Casimir bounds for Mn₁₂ as a 12-site fragment of the face-centred cubic lattice

All 12 sites are Mn³⁺ (s = 2). H = Σ J Sᵢ·Sⱼ over 25 bonds (model values, cm⁻¹):
J = 20 on 1–2, 1–5, 1–6, 2–3, 2–6, 2–7, 3–4, 3–6, 3–7, 4–7, 4–8, 5–6, 5–9, 6–7, 6–9, 6–10, 6–11, 7–8, 7–10, 7–11, 7–12, 8–12, 9–10, 10–11, 11–12
Bound E₀, the lowest of its 2.4×10⁸ energies, by splitting H into solvable pieces.

Bounds are rounded outwards (lower ones down, upper ones up). Gaps, the slack and its shares come from the printed numbers.

If H is a sum of pieces, E₀ is at least the sum of their lowest eigenvalues. S(A) sums the spins on the sites A, so S(A)² = Σ s(s+1) + 2Σ Sᵢ·Sⱼ. Two such spins of sizes a and b, coupled to c (written a ⊗ b → c), have S(A)·S(B) = [c(c+1) − a(a+1) − b(b+1)]/2. Images are under the 4 symmetries generated by (1 4)(2 3)(5 8)(6 7)(9 12)(10 11) and (1 9)(2 10)(3 11)(4 12).

Minimizing each bond, E₀ ≥ −25×20×2×(2 + 1) = −3000. That would need S₆·S(1,2,3,5,7,9,10,11) = −8×6 = −48, below its minimum −34.

A star is a site with some of its neighbours. A linear program shares the couplings among stars:
  10 S₆·S(1,2,3,5,7,9,10,11) ≥ −10×2×(16 + 1) = −340; likewise S₇·S(2,3,4,6,8,10,11,12)
  10 S₂·S(1,3,6,7) ≥ −10×2×(8 + 1) = −180; likewise S₃·S(2,4,6,7), S₁₀·S(6,7,9,11) and S₁₁·S(6,7,10,12)
  10 S₁·S(2,5,6) ≥ −10×2×(6 + 1) = −140; likewise S₄·S(3,7,8), S₉·S(5,6,10) and S₁₂·S(7,8,11)
  10 S₅·S(1,6,9) ≥ −10×2×(6 + 1) = −140; likewise S₈·S(4,7,12)
Pairs in several pieces get their full J: 2×10 = 20 on 1–2, 1–5, 1–6, 2–3, 2–6, 2–7, 5–6, 6–7 (and pairs equivalent by symmetry). So E₀ ≥ −2×340 − 4×180 − 4×140 − 2×140 = −2240. No weights do better: ⟨Sᵢ·Sⱼ⟩ = −6 on 1–2, 5–6; −4 on 1–5, 1–6, 2–3, 2–6, 2–7, 6–7 (and images) obeys all such inequalities at this energy. But it makes S(2,3,6,7)² = 24 + 2×(−6×4) = −24, below its minimum 0.

Adding triangles and tetrahedra:
  5 S₂·S(1,3,7) ≥ −5×2×(6 + 1) = −70; likewise S₃·S(2,4,6), S₁₀·S(7,9,11) and S₁₁·S(6,10,12)
  5 S(2,3,6,7)² ≥ 0; likewise S(6,7,10,11)²
  5 S(1,2,6)² ≥ 0; likewise S(3,4,7)², S(6,9,10)² and S(7,11,12)²
  5 S(1,5,6)² ≥ 0; likewise S(4,7,8)², S(5,6,9)² and S(7,8,12)²
  5 S₂·S(1,7) ≥ −5×2×(4 + 1) = −50; likewise S₃·S(4,6), S₁₀·S(7,9) and S₁₁·S(6,12)
  10 S₅·S(1,9) ≥ −10×2×(4 + 1) = −100; likewise S₈·S(4,12)
Pairs in several pieces get their full J: 10 + 2×5 = 20 on 1–2, 2–3, 2–7; 2×10 = 20 on 1–5, 1–6, 2–6, 5–6, 6–7 (and pairs equivalent by symmetry). Subtract the squares' s(s+1) terms, 160×6 = 960. So E₀ ≥ −4×70 − 4×50 − 2×100 − 960 = −1640. Bicliques such as S(6,7)·S(2,3,10,11) gain nothing.

S(A)², S(B)² and S(A)·S(B) commute, so mixed pieces are solvable too, bonded or not:
  −2 S₁·S(3,6,7,11) + 0.5 S(3,6,7,11)² is least at 2 ⊗ 4 → 6: −2×8 + 0.5×20 = −6 [4 images]
  10 S₂·S(1,3,6,7) + 2 S(1,3,6,7)² is least at 2 ⊗ 5 → 3: 10×(−12) + 2×30 = −60 [4 images]
  10 S₁·S(2,5,6) + 2 S(2,5,6)² is least at 2 ⊗ 5 → 3: 10×(−12) + 2×30 = −60 [4 images]
  −2 S₁·S(3,6,9) + S(3,6,9)² is least at 2 ⊗ 2 → 4: −2×4 + 6 = −2 [4 images]
  4 S(1,9)·S(5,6) + 3 S(5,6)² is least at 4 ⊗ 3 → 1: 4×(−15) + 3×12 = −24 [2 images]
  6 S₅·S(1,6,9) + 2 S(1,6,9)² is least at 2 ⊗ 3 → 1: 6×(−8) + 2×12 = −24 [2 images]
  2 S₆·S(3,11) − S(3,11)² is least at 2 ⊗ 4 → 2: 2×(−10) − 20 = −40 [2 images]
  −2 S₁·S₇ ≥ −2×2×2 = −8; likewise S₄·S₆, S₆·S₁₂ and S₇·S₉
  −4 S₂·S₅ ≥ −4×2×2 = −16; likewise S₃·S₈, S₅·S₁₀ and S₈·S₁₁
Pairs in several pieces get their full J: 2×10 = 20 on 1–2, 2–3; 4 − 2×2 = 0 on 1–3, 1–7, 1–9; 10 + 6 + 4 = 20 on 1–5; 10 + 3×4 + 2 − 2×2 = 20 on 1–6; 2 − 2 = 0 on 1–11; 4 − 4 = 0 on 2–5; 10 + 2×4 + 2×1 = 20 on 2–6; 10 + 4 + 2×2 + 2×1 = 20 on 2–7; 2×1 − 2 = 0 on 2–10; 2×6 + 2×4 = 20 on 5–6; 4×4 + 4×1 = 20 on 6–7 (and pairs equivalent by symmetry). Subtract the squares' s(s+1) terms, 96×6 = 576. So E₀ ≥ −4×6 − 4×60 − 4×60 − 4×2 − 2×24 − 2×24 − 2×40 − 4×8 − 4×16 − 576 = −1360.

Any state's mean energy bounds E₀ from above. A collinear state with 2, 4, 5, 6, 10, 12 down frustrates 2–6, 3–7, 5–6, 6–10, 7–8, 7–11 and gives −19×80 + 6×80 = −1040. In a coupled state Sᵢ acts as gᵢS(A) (projection theorem), with g = 1 at first. Joining A to B adds the energy K times the product S(A)·S(B), where K = Σ J gᵢgⱼ over the bonds between them:
  Align S(1,9) to 4: g = 1/2.
  Align S(3,7) to 4: g = 1/2, inner bonds 20×4 = 80.
  Align S(4,12) to 4: g = 1/2.
  Align S(6,10) to 4: g = 1/2, inner bonds 20×4 = 80.
  S(1,9) with S₅, 4 ⊗ 2 → 2: product (6 − 20 − 6)/2 = −10, K = 2×20×(1/2) = 20, energy −200; g scales by (20 − 10)/6 = 5/3 and −2/3.
  S(4,12) with S₈, 4 ⊗ 2 → 2: product (6 − 20 − 6)/2 = −10, K = 2×20×(1/2) = 20, energy −200; g scales by (20 − 10)/6 = 5/3 and −2/3.
  S(1,5,9) with S(3,7), 2 ⊗ 4 → 6: product (42 − 6 − 20)/2 = 8, K = 0, energy 0; g scales by (6 + 8)/42 = 1/3 and 2/3.
  S(1,3,5,7,9) with S₂, 6 ⊗ 2 → 4: product (20 − 42 − 6)/2 = −14, K = 20×(5/18) + 2×20×(1/3) = 170/9, energy −2380/9; g scales by (42 − 14)/20 = 7/5 and −2/5.
  S(1,2,3,5,7,9) with S₁₁, 4 ⊗ 2 → 6: product (42 − 20 − 6)/2 = 8, K = 20×(7/15) = 28/3, energy 224/3; g scales by (20 + 8)/42 = 2/3 and 1/3.
  S(1,2,3,5,7,9,11) with S(6,10), 6 ⊗ 4 → 2: product (6 − 42 − 20)/2 = −28, K = 3×20×(7/27)×(1/2) + 20×(−4/15)×(1/2) + 3×20×(14/45)×(1/2) + 20×(−28/135)×(1/2) + 2×20×(1/3)×(1/2) = 514/27, energy −14392/27; g scales by (42 − 28)/6 = 7/3 and −4/3.
  S(1,2,3,5,6,7,9,10,11) with S(4,8,12), 2 ⊗ 2 → 0: product (0 − 6 − 6)/2 = −6, K = 3×20×(98/135)×(5/6) + 20×(−2/3)×(98/135) + 20×(7/9)×(5/6) = 3206/81, energy −6412/27.
So E₀ ≤ 2×80 − 2×200 − 2380/9 + 224/3 − 14392/27 − 6412/27 = −32408/27, with S = 0.

method | certified E₀ | relative gap to −1250.2
25 bonds | ≥ −3000.0 | 140%
+ 562 stars | ≥ −2240.0 | 79%
+ 18 triangles and tetrahedra | ≥ −1640.0 | 31%
+ 33 bicliques | ≥ −1640.0 | 31%
30 pieces as above | ≥ −1360.0 | 8.8%
best mixed pieces found on pairs, ≤ 6 connected sites, stars or bicliques (0.3 s) | ≥ −1340.8 | 7.2%
SDP, ⟨O†O⟩ ≥ 0 for O linear in the spins (22 moments, <0.1 s) | ≥ −1585.1 | 27%
SDP, O quadratic (621 moments, 0.4 s) | ≥ −1264.8 | 1.2%
collinear | ≤ −1040.0 | 17%
coupled | ≤ −1200.2 | 4.0%
matrix-product state (80 multiplets kept, S = 1, 3 s) | ≤ −1250.2 | 0

Uncertified ⟨Sᵢ·Sⱼ⟩, averaged over images, in the matrix-product state (coupled state in brackets): −4.58 (−3.76) on 1–2, −4.51 (−5.00) on 1–5, −3.24 (−3.63) on 1–6, −3.71 (−4.67) on 2–3, 2.67 (3.87) on 2–6, −4.46 (−4.51) on 2–7, 1.86 (2.90) on 5–6, −2.34 (−4.36) on 6–7. The last split's slack, −1250.2 + 1360 = 109.8, divides among its pieces by how far their means in that state (from unrounded correlations) exceed their minima:
piece | mean | minimum | share with images
10 S₁·S(2,5,6) + 2 S(2,5,6)² | −55.2 | −60 | 17%
10 S₂·S(1,3,6,7) + 2 S(1,3,6,7)² | −55.3 | −60 | 17%
4 S(1,9)·S(5,6) + 3 S(5,6)² | −14.8 | −24 | 17%
6 S₅·S(1,6,9) + 2 S(1,6,9)² | −17.9 | −24 | 11%
−2 S₁·S(3,6,9) + S(3,6,9)² | 1.0 | −2 | 11%
−2 S₁·S(3,6,7,11) + 0.5 S(3,6,7,11)² | −3.3 | −6 | 10%
−4 S₂·S₅ | −14.0 | −16 | 7%
2 S₆·S(3,11) − S(3,11)² | −36.7 | −40 | 6%
−2 S₁·S₇ | −7.07 | −8 | 3%
Rounding makes the shares total 99%.